From density inequalities to an energy bound: At¹³⁺

The astatine ion At¹³⁺ has 72 electrons and a fixed nucleus, with H = Σᵢ(−½∇ᵢ² − 85/rᵢ) + W (continuum, nonrelativistic, atomic units), where W sums 1/rᵢⱼ over 2556 pairs. A state with density ρ has kinetic energy T ≥ K∫ρ^(5/3) with K = 2.235 (Lieb–Thirring, with Frank, Hundertmark, Jex and Nam's constant), and ⟨W⟩ ≥ D(ρ) − C∫ρ^(4/3) with C = 1.68 (Lieb–Oxford), where D is the Hartree energy. Use them to bound At¹³⁺'s lowest energy E.

Bounds are rounded outwards (lower ones down, upper ones up). Gaps and percentages come from the printed numbers.

The Hartree–Fock determinant [Xe] 4f¹⁴ 5d⁴ ⁵D gives E ≤ −21215. It has T = 21216 against K∫ρ^(5/3) = 15765, and a repulsion 372 below its Hartree energy against the allowance C∫ρ^(4/3) = 814 (ρ spherically averaged). So Lieb–Thirring gives away 5451, or 26% of T, and Lieb–Oxford 442.

Without W, Lieb–Thirring gives E ≥ −1.471 × 85² × 72^(1/3) ≥ −44215, where the exact shells give −85²(2/2 + 8/8 + 18/18 + 32/32 + 12/50) ≥ −30634. To keep W, use D(ρ) ≥ ∫Vρ − D(σ), which drops D(ρ − σ) ≥ 0. Here σ is a sum of Gaussians of charges q and radii a, with the potential V = Σq erf(r/a)/r. Then E ≥ 72μ − D(σ) + ∫min[Kρ^(5/3) − Cρ^(4/3) − (85/r − V + μ)ρ], minimized over ρ at each point. With (q, a) = (1.5, 0.0085), (8.5, 0.04), (25, 0.13), (36.5, 0.38) and μ = −13, E ≥ −32392. That is still 1758 below the bare shells.

Instead, apply Lieb–Thirring only to a share ε of T, just to tame the concave term, and keep the rest exact. As f(ρ) = εKρ^(5/3) − Cρ^(4/3) ≥ −C²ρ/(4εK), that costs about εT + 72C²/(4εK) = 21216ε + 22.7/ε, which suggests ε ≈ 0.033. The full bound is best at ε = 0.032, which leaves 72 electrons in h = −0.484∇² − 85/r + V − C²/(0.128K), a shift of about 9.87. Then (q, a) = (1.2, 0.01), (5.3, 0.04), (15, 0.11), (32.3, 0.3), (18.3, 0.71) gives D(σ) ≤ 7833.65 (the unrounded sum of self-energies near 57.4, 280, 816, 1387, 188 and cross terms near 174, 184, 146, 34.9, 766, 638, 154, 1711, 431, 865) and, per electron, the lower bounds 1s² −3222.44, 2s² −558.64, 2p⁶ −538.49, 3s² −147.53, 3p⁶ −138.03, 3d¹⁰ −120.41, 4s² −46.99, 4p⁶ −42.83, 4d¹⁰ −35.16, 4f¹⁴ −24.74, 5s² −22.43, 5p⁶ −20.92, 5d⁴ −18.33, so E ≥ −14413.06 − 7833.65 ≥ −22247.

A better line under f is a tangent to its convex envelope g, taken at the local value of σ: f(ρ) ≥ g(σ) + g′(σ)(ρ − σ). For ε = 0.046, g = f above ρ = (C/(2εK))³ = 545, where the determinant has about 19 electrons. Now h = −0.477∇² − 85/r + V + g′(σ), with (q, a) = (0.17, 0.0053), (1.2, 0.012), (5.3, 0.042), (14.9, 0.11), (32.7, 0.3), (17.7, 0.7). The tables give its terms at a few radii (adding V's parts as rounded), and then its filled levels beside the unscreened ones.

r | σ | V | g′(σ)
0.01 | 82500 | 17 + 91 + 140 + 152 + 123 + 29 = 552 | 227
0.03 | 10000 | 6 + 40 + 121 + 149 + 123 + 29 = 468 | 31.3
0.1 | 1130 | 2 + 12 + 53 + 119 + 119 + 28 = 333 | −4.74
0.3 | 88.9 | 0.6 + 4.0 + 17.7 + 49.7 + 91.9 + 26.9 = 190.8 | −6.86
1 | 1.21 | 0.2 + 1.2 + 5.3 + 14.9 + 32.7 + 16.9 = 71.2 | −6.86

subshell | electrons | −85²/(1.908n²) | determinant's orbital energy | level ≥
1s | 2 | −3787 | −3161 | −3101.28
2s | 2 | −947 | −551 | −543.22
2p | 6 | −947 | −531 | −525.90
3s | 2 | −421 | −143 | −142.86
3p | 6 | −421 | −133 | −134.37
3d | 10 | −421 | −115 | −118.23
4s | 2 | −237 | −40.9 | −43.62
4p | 6 | −237 | −36.6 | −39.72
4d | 10 | −237 | −28.6 | −32.36
4f | 14 | −237 | −17.7 | −22.12
5s | 2 | −151 | −14.3 | −19.47
5p | 6 | −151 | −12.5 | −18.02
5d | 4 | −151 | −9.78 | −15.50

With D(σ) ≤ 7895.56 (the unrounded sum of self-energies near 2.18, 47.9, 267, 805, 1422, 179 and cross terms near 17.5, 24.0, 26.0, 20.9, 4.85, 164, 182, 147, 34.2, 757, 646, 151, 1721, 420, 858) and ∫[σg′(σ) − g(σ)] ≤ 270.93, E ≥ −13886.54 − 7895.56 − 270.93 ≥ −22054. Other shares, with σ refitted, give:

ε | constant shift: E ≥ | tangent: E ≥ | gain
0.01 | −23331 | −23328 | 3
0.02 | −22409 | −22365 | 44
0.09 | −23162 | −22208 | 954
0.2 | −26173 | −22859 | 3314

Evaluating each step in the determinant splits the gap (uncertified):

step | constant, ε = 0.032 | tangent, ε = 0.046
Lieb–Oxford | 442 | 442
Lieb–Thirring on εT | 174 | 251
replacing f by a line | 401 | 135
D(ρ − σ) | 1 | 1
the rest (orbital relaxation, mesh and rounding) | 14 | 10

The pointwise, constant and tangent bounds miss the determinant by 53%, 4.9% and 4.0% of its energy. In the last, Lieb–Oxford causes 53% of the gap. The bound −22054 closes 91% of the bare shells' gap. Onsager's smearing, which needs no share of T, gives the best bound, E ≥ −21575. The pointwise, constant and tangent bounds took 0.4, 1 and 6 seconds, but the constant one started from the σ of Onsager's bound, which took 5.